An electron and a repulsive charge in a hard sphere with a cubic field and a transverse electric field

In atomic units and without spin, H = ½p² + 1/r + 0.1(x⁴ + y⁴ + z⁴ − 3x²y² − 3y²z² − 3z²x²) + 2x in the continuum ball r < 2, with ψ = 0 at its wall. Enclose E, the lowest level with even parity in y and odd parity in z. Levels are counted within that sector.

Bounds are rounded outwards (lower ones and floors down, upper ones up). Gaps come from the printed numbers.

Split off U = 0.1(x⁴ + y⁴ + z⁴ − 3x²y² − 3y²z² − 3z²x²) + 2x, which is at least −16/15 − 4 = −76/15 in the ball. The rest separates, and local energies bound its first levels:
level | orbital (m) | at least | with U = −76/15
1 | 2p (0) | 3.430 | −1.637
2 | 3d (1) | 4.961 | −0.106
3 | 4f (0) | 6.858 | 1.791
4 | 4f (2) | 6.858 | 1.791
5 | 3p (0) | 8.619 | 3.552
6 | 5g (1) | 9.087 | 4.020
7 | 5g (3) | 9.087 | 4.020
8 | 4d (1) | 11.351 | 6.284

Try f = r(2 − r)Y(1, 0), where Y(ℓ, m) are normalized spherical harmonics with Condon–Shortley signs, taken real and going as cos mφ.
  (x⁴ + y⁴ + z⁴ − 3x²y² − 3y²z² − 3z²x²)Y(1, 0) = r⁴[(4√21/63)Y(3, 0) + (√1155/231)Y(5, 4) + (5√33/99)Y(5, 0)], and ⟨r⁴⟩ = 112/33.
  xY(1, 0) = r[−(√5/5)Y(2, 1)], and ⟨r⟩ = 5/4.
With ⟨½p²⟩ = 21/8 and ⟨1/r⟩ = 7/8, E ≤ 2.625 + 0.875 ≤ 3.500, and the variance is 3.121. Temple's bound E ≥ ⟨H⟩ − variance/(ρ − ⟨H⟩) needs a floor ρ under level 2 but above ⟨H⟩, and −0.106 is too low.

To raise it, replace U by sU − (76/15)(1 − s), so that every level rises with s. A floor ρ for one level then stays valid at larger s. There, each negative root of (H − ρ)v = μ(H − ρ)²v in a basis gives a floor ρ + 1/μ for one of the levels below (Lehmann). With 308 polynomials, and each s chosen beforehand from their Ritz values:
s | floor used | new floors, from level 1 | seconds, given the matrices
0.4 | 6.284 for level 8 | 0.258, 1.882, 3.761, 3.824, 5.531, 5.981, 6.070 | 0.03
0.45 | 5.981 for level 6 | 0.476, 2.129, 3.998, 4.076, 5.772 | 0.03
0.75 | 5.772 for level 5 | 1.719, 3.597, 5.378, 5.579 | 0.03
1 | 5.378 for level 3 | 2.677, 4.791 | 0.03
With ρ = 4.791 as the floor for level 2, the single function f gives E ≥ 3.5000 − 3.121/1.291 ≥ 1.0. Two orthogonal functions, each normalized, do better:
function | row of H | row of H² | coefficient
r(2 − r)Y(1, 0) | 3.500, −1.155 | 15.37, −10.19 | 5
r²(2 − r)Y(2, 1) | −1.155, 5.160 | −10.19, 37.62 | 1
That mixture has ⟨H⟩ ≈ 81.11/26 ≈ 3.120, ⟨H²⟩ ≈ 319.97/26 ≈ 12.31 and variance 2.58, so 1.5 ≤ E ≤ 3.2.

Lehmann's lower bound is Temple's for the best mixture. Here it and Ritz's upper bound use polynomials in r, x, y and z that vanish at the wall, and Δ ≈ 2.11 is the distance to level 2.
degree | functions | Lehmann from 4.791 | Ritz | gap/Δ | seconds, given the matrices
2 | 1 | 1.0 | 3.6 | 1.2 | 0.003
3 | 3 | 2.12 | 2.91 | 0.37 | 0.003
4 | 7 | 2.635 | 2.720 | 0.040 | 0.003
5 | 13 | 2.662 | 2.683 | 0.010 | 0.003
6 | 22 | 2.6722 | 2.6787 | 0.0031 | 0.003
8 | 50 | 2.67759 | 2.67778 | 9.0e-5 | 0.004
10 | 95 | 2.6777447 | 2.6777492 | 2.1e-6 | 0.007
12 | 161 | 2.67774879 | 2.67774896 | 8.1e-8 | 0.02
The first floor, −0.106, is below E itself.

The best function has ⟨x⁴ + y⁴ + z⁴ − 3x²y² − 3y²z² − 3z²x²⟩ ≈ −0.474 (f has 0) and ⟨x⟩ ≈ −0.649 (f has 0), and its largest weights are 0.6740 on Y(1, 0), 0.2874 on Y(2, 1), 0.0200 on Y(3, 2), 0.0169 on Y(3, 0) and 0.0011 on Y(4, 1) (uncertified).

Scaling the applied fields:
factor | steps in s | level 2's floor before | after | lower | upper
0.1 | 1 | 4.454 | 4.953 | 3.42209 | 3.42210
0.3 | 1 | 3.441 | 4.934 | 3.35554 | 3.35555
0.7 | 2 | 1.414 | 4.704 | 3.03981 | 3.03982
1 | 4 | −0.106 | 4.791 | 2.67774 | 2.67775
1.3 | 5 | −1.626 | 4.657 | 2.24027 | 2.24028